Casimir bounds for spins 1 on a triakis tetrahedron

All 8 sites have spin s = 1. H = Σ J Sᵢ·Sⱼ over 18 bonds:
J = 4 on 1–4, 2–3, 5–7, 6–8
J = 2 on 1–7, 2–8, 3–4, 5–6
J = 1 on 1–2, 2–4, 2–6, 2–7, 3–6, 4–5, 4–6, 4–7, 6–7, 7–8
Bound E₀, the lowest of its 6561 energies, by splitting H into solvable pieces.

Bounds are rounded outwards (lower ones down, upper ones up). Gaps, the slack and its shares come from the printed numbers.

If H is a sum of pieces, E₀ is at least the sum of their lowest eigenvalues. S(A) sums the spins on the sites A, so S(A)² = Σ s(s+1) + 2Σ Sᵢ·Sⱼ. Two such spins of sizes a and b, coupled to c (written a ⊗ b → c), have S(A)·S(B) = [c(c+1) − a(a+1) − b(b+1)]/2. Images are under the 4 symmetries generated by (1 3 8 5)(2 6 7 4).

Minimizing each bond, E₀ ≥ −10×1×(1 + 1) − 4×4×1×(1 + 1) − 4×2×1×(1 + 1) = −68. That would need S₂·S(1,3,4,6,7,8) = −6×2 = −12, below its minimum −7.

A star is a site with some of its neighbours. A linear program shares the couplings among stars:
  0.5 S₂·S(3,7,8) ≥ −0.5×1×(3 + 1) = −2; likewise S₄·S(1,3,6), S₆·S(4,5,8) and S₇·S(1,2,5)
  1.5 S₁·S(4,7) ≥ −1.5×1×(2 + 1) = −4.5; likewise S₃·S(2,4), S₅·S(6,7) and S₈·S(2,6)
  S₂·S(1,3) ≥ −1×(2 + 1) = −3; likewise S₄·S(1,5), S₆·S(3,8) and S₇·S(5,8)
  S₂·S(3,4) ≥ −1×(2 + 1) = −3; likewise S₄·S(1,7), S₆·S(2,8) and S₇·S(5,6)
Pairs in several pieces get their full J: 1.5 + 2×1 + 0.5 = 4 on 1–4; 1.5 + 0.5 = 2 on 1–7; 2×0.5 = 1 on 2–7 (and pairs equivalent by symmetry). So E₀ ≥ −4×2 − 4×4.5 − 4×3 − 4×3 = −50. No weights do better: ⟨Sᵢ·Sⱼ⟩ = −1 on 1–2, 1–7, 2–4, 2–6, 2–7, 2–8, 3–4, 3–6, 4–5, 4–6, 4–7, 5–6, 6–7, 7–8; −2 on 1–4, 2–3, 5–7, 6–8 obeys all such inequalities at this energy. But it makes S(1,2,4,7)² = 8 + 2×(−5×1 − 2) = −6, below its minimum 0.

Adding triangles and tetrahedra:
  0.5 S₁·S(2,4,7) ≥ −0.5×1×(3 + 1) = −2; likewise S₃·S(2,4,6), S₅·S(4,6,7) and S₈·S(2,6,7)
  0.25 S(1,2,4,7)² ≥ 0; likewise S(2,3,4,6)², S(2,6,7,8)² and S(4,5,6,7)²
  S₁·S(4,7) ≥ −1×(2 + 1) = −3; likewise S₃·S(2,4), S₅·S(6,7) and S₈·S(2,6)
  2 S₁·S₄ ≥ −2×1×(1 + 1) = −4; likewise S₂·S₃, S₅·S₇ and S₆·S₈
Pairs in several pieces get their full J: 2×0.5 = 1 on 1–2, 2–4, 2–7; 2 + 1 + 2×0.5 = 4 on 1–4; 1 + 2×0.5 = 2 on 1–7 (and pairs equivalent by symmetry). Subtract the squares' s(s+1) terms, 4×2 = 8. So E₀ ≥ −4×2 − 4×3 − 4×4 − 8 = −44. Bicliques such as S(2,4)·S(1,3,6,7) gain nothing.

S(A)², S(B)² and S(A)·S(B) commute, so mixed pieces are solvable too, bonded or not:
  S₁·S(2,4,7) + 0.15 S(2,4,7)² is least at 1 ⊗ 3 → 2: (−4) + 0.15×12 = −2.2 [4 images]
  −0.6 S(2,7)·S(4,6) + 0.2 S(2,7)² + 0.2 S(4,6)² is least at 2 ⊗ 2 → 4: −0.6×4 + 0.2×6 + 0.2×6 = 0
  S₂·S(6,8) + 1.5 S(6,8)² is least at 1 ⊗ 0 → 1: 0 + 1.5×0 = 0 [4 images]
Pairs in several pieces get their full J: 3 + 1 = 4 on 1–4; 2×1 = 2 on 1–7; 1 + 2×0.3 − 0.6 = 1 on 2–4; 0.4 + 2×0.3 = 1 on 2–7 (and pairs equivalent by symmetry). Subtract the squares' s(s+1) terms, 14.6×2 = 29.2. So E₀ ≥ −4×2.2 − 29.2 = −38.

Any state's mean energy bounds E₀ from above. A collinear state with 2, 4, 6, 7 down frustrates 2–4, 2–6, 2–7, 4–6, 4–7, 6–7 and gives −4×4 − 4×2 − 4×1 + 6×1 = −22. In a coupled state Sᵢ acts as gᵢS(A) (projection theorem), with g = 1 at first. Joining A to B adds the energy K times the product S(A)·S(B), where K = Σ J gᵢgⱼ over the bonds between them:
  S₆ with S₈, 1 ⊗ 1 → 0: product (0 − 2 − 2)/2 = −2, K = 4, energy −8.
  S₅ with S₇, 1 ⊗ 1 → 0: product (0 − 2 − 2)/2 = −2, K = 4, energy −8.
  S₁ with S₄, 1 ⊗ 1 → 0: product (0 − 2 − 2)/2 = −2, K = 4, energy −8.
  S₂ with S₃, 1 ⊗ 1 → 0: product (0 − 2 − 2)/2 = −2, K = 4, energy −8.
So E₀ ≤ −4×8 = −32, with S = 0.

method | certified E₀ | relative gap to −34.645
18 bonds | ≥ −68.000 | 96.3%
+ 244 stars | ≥ −50.000 | 44%
+ 21 triangles and tetrahedra | ≥ −44.000 | 27%
+ 67 bicliques | ≥ −44.000 | 27%
9 pieces as above | ≥ −38.000 | 9.7%
SDP, ⟨O†O⟩ ≥ 0 for O linear in the spins (8 moments, <0.1 s) | ≥ −44.001 | 27%
SDP, O quadratic (116 moments, 0.1 s) | ≥ −34.927 | 0.81%
collinear | ≤ −22.000 | 36%
coupled | ≤ −32.000 | 7.6%
diagonalization (blocks ≤ 280, <0.1 s) | −34.646 to −34.645 | 0

Uncertified ⟨Sᵢ·Sⱼ⟩, averaged over images, in the ground state (coupled state in brackets): −0.631 (0.000) on 1–2, −1.834 (−2.000) on 1–4, −0.705 (0.000) on 1–7, 0.582 (0.000) on 2–4, 0.272 (0.000) on 2–7. The last split's slack, −34.645 + 38 = 3.355, divides among its pieces by how far their means in that state (from unrounded correlations) exceed their minima:
piece | mean | minimum | share with images
S₂·S(6,8) + 1.5 S(6,8)² | 0.374 | 0 | 45%
S₁·S(2,4,7) + 0.15 S(2,4,7)² | −1.84 | −2.2 | 43%
−0.6 S(2,7)·S(4,6) + 0.2 S(2,7)² + 0.2 S(4,6)² | 0.42 | 0 | 13%
Rounding makes the shares total 101%.

Diagonalization finds S = 0 for the ground state. It puts other total spins, led by 1, above −32.179, so at least 2.466 higher.